The transverse-field Ising model on a 16-site fragment of the body-centred cubic lattice, at Γ = 1

With Pauli matrices on 16 sites, H = C − Γ Σ Xᵢ and C = Σ J ZᵢZⱼ over 26 bonds:
J = 2 on 1–4, 3–5, 3–6, 11–14, 12–14, 13–16
J = 1 on 2–5, 2–6, 4–8, 9–13, 11–15, 12–15
J = −1 on 2–4, 3–7, 5–8, 5–9, 6–8, 6–9, 7–9, 8–10, 8–11, 8–12, 9–11, 9–12, 10–14, 13–15
Bound the lowest energy E₀.

Bounds are rounded outwards (lower ones down, upper ones up), and the values g(b) are rounded down before they are summed. Errors come from the printed bounds.

C is least, −28, in 8 configurations, such as {2,3,4,13,14,15} down, which frustrates 3–7, 10–14. So −28 − 16×1 = −44 ≤ E₀ ≤ −28. Give each site half of its bonds' energy, of size at most ½Σ|J|. Xᵢ anticommutes with that, so E₀ ≥ −4×√(1² + 1²) − 2×√(1² + 1.5²) − 2×√(1² + 2²) − 6×√(1² + 2.5²) − 2×√(1² + 3²) ≥ −36.215. That ignores frustration. Sharing out only 0.9C, and bounding the rest by C's minimum, E₀ ≥ −0.1×28 − 4×√(1² + 0.9²) − 2×√(1² + 1.35²) − 2×√(1² + 1.8²) − 6×√(1² + 2.25²) − 2×√(1² + 2.7²) ≥ −36.192.

No off-diagonal element is positive, so E₀ ≥ min Hψ/ψ over configurations, for any ψ > 0 (Barta). Take ψ = r^(C/2) with r = 0.713. If flipping site i raises C by 2bᵢ, then Hψ/ψ = Σ g(bᵢ) with g(b) = −b/2 − 0.713ᵇ, which is at least −3.132 at b = 6, −2.685 at 5, −2.259 at 4, −1.863 at 3, −1.509 at 2, −1.213 at 1, −1 at 0, −0.903 at −1, −0.968 at −2, −1.259 at −3, −1.87 at −4, −2.927 at −5, −4.612 at −6. The worst configuration at 8 of the 27 values of C:
C | configurations | down spins of the worst | Hψ/ψ
−28 | 8 | {2,3,4,13,14,15} | 2g(6) + 4g(5) + 2g(4) + 4g(3) + 2g(2) + 2g(0) ≥ −33.992
−24 | 34 | {1,5…12} | 2g(6) + 4g(5) + g(4) + 4g(3) + g(2) + 3g(0) + g(−2) ≥ −32.192
−22 | 40 | {2,3,4,13,14} | 2g(6) + 2g(5) + g(4) + 5g(3) + 3g(2) + 2g(0) + g(−3) ≥ −30.994
−8 | 3438 | {2…6,10,13,14,15} | 3g(5) + 2g(4) + g(3) + 3g(2) + 3g(0) + g(−1) + 3g(−5) ≥ −31.647
0 | 8512 | {2,3,4,7,11,12,14,15} | 3g(5) + g(4) + g(3) + 2g(2) + 2g(0) + 2g(−2) + g(−3) + g(−4) + 3g(−5) ≥ −31.041
10 | 2456 | {1,8,9,10,13,15} | g(4) + g(3) + 3g(2) + 2g(0) + g(−1) + g(−2) + 3g(−3) + 3g(−5) + g(−6) ≥ −29.69
24 | 34 | {1,4,8,9,13} | g(2) + 3g(0) + g(−2) + 4g(−3) + g(−4) + 4g(−5) + 2g(−6) ≥ −33.315
28 | 8 | {2,3,5,6,7,10,11,12,14,15} | 2g(0) + 2g(−2) + 4g(−3) + 2g(−4) + 4g(−5) + 2g(−6) ≥ −33.644
The other 19 values of C give at least −32.986, so Barta's bound is E₀ ≥ −33.992.

The eigenvector certifies −31.97018 ≤ E₀ ≤ −31.97017. It has mean X ≈ 0.37, and weight ≈ 0.72 on the 8 minima of C. Optimized Barta and Rayleigh bounds, with sizes counted after symmetry, and errors from that upper end relative to the 3.97017 that it gains below −28:
  log ψ ∝ C (1 parameter): −33.967 (50%) and −31.061 (23%)
  a weight per bond (9 parameters, 0.1 s): −33.459 (38%) and −31.431 (14%)
  + ZᵢZⱼ at distance 2 (24 parameters, 0.5 s): −32.215 (6.2%) and −31.834 (3.4%)
  + all ZᵢZⱼ (50 parameters, 0.3 s): −32.107 (3.4%) and −31.922 (1.2%)
  + any function of each bᵢ (60 parameters, 4 s): −32.022 (1.3%) and −31.954 (0.41%)
Minimizing ⟨H⟩ subject only to ⟨O†O⟩ ≥ 0 needs no enumeration. It gives −32.382 (10%; 157 moments) with O spanned by 1 and single Paulis, −32.376 (10%; 335 moments) with bond ZZ too and −31.9782 (0.20%; 2109 moments, 3 s) with all bond strings.

The two simple lower bounds at other fields, each retuned, with wC shared out among the sites and the rest bounded by C's minimum:
Γ | w | anticommutation ≥ | r | Barta ≥ | E₀ ≤
0.25 | 0.25 | −30.06 | 0.542 | −28.91 | −28.62
3 | 1 | −58.49 | 0.8577 | −57.20 | −52.31
10 | 1 | −163.55 | 0.9516 | −163.10 | −161.11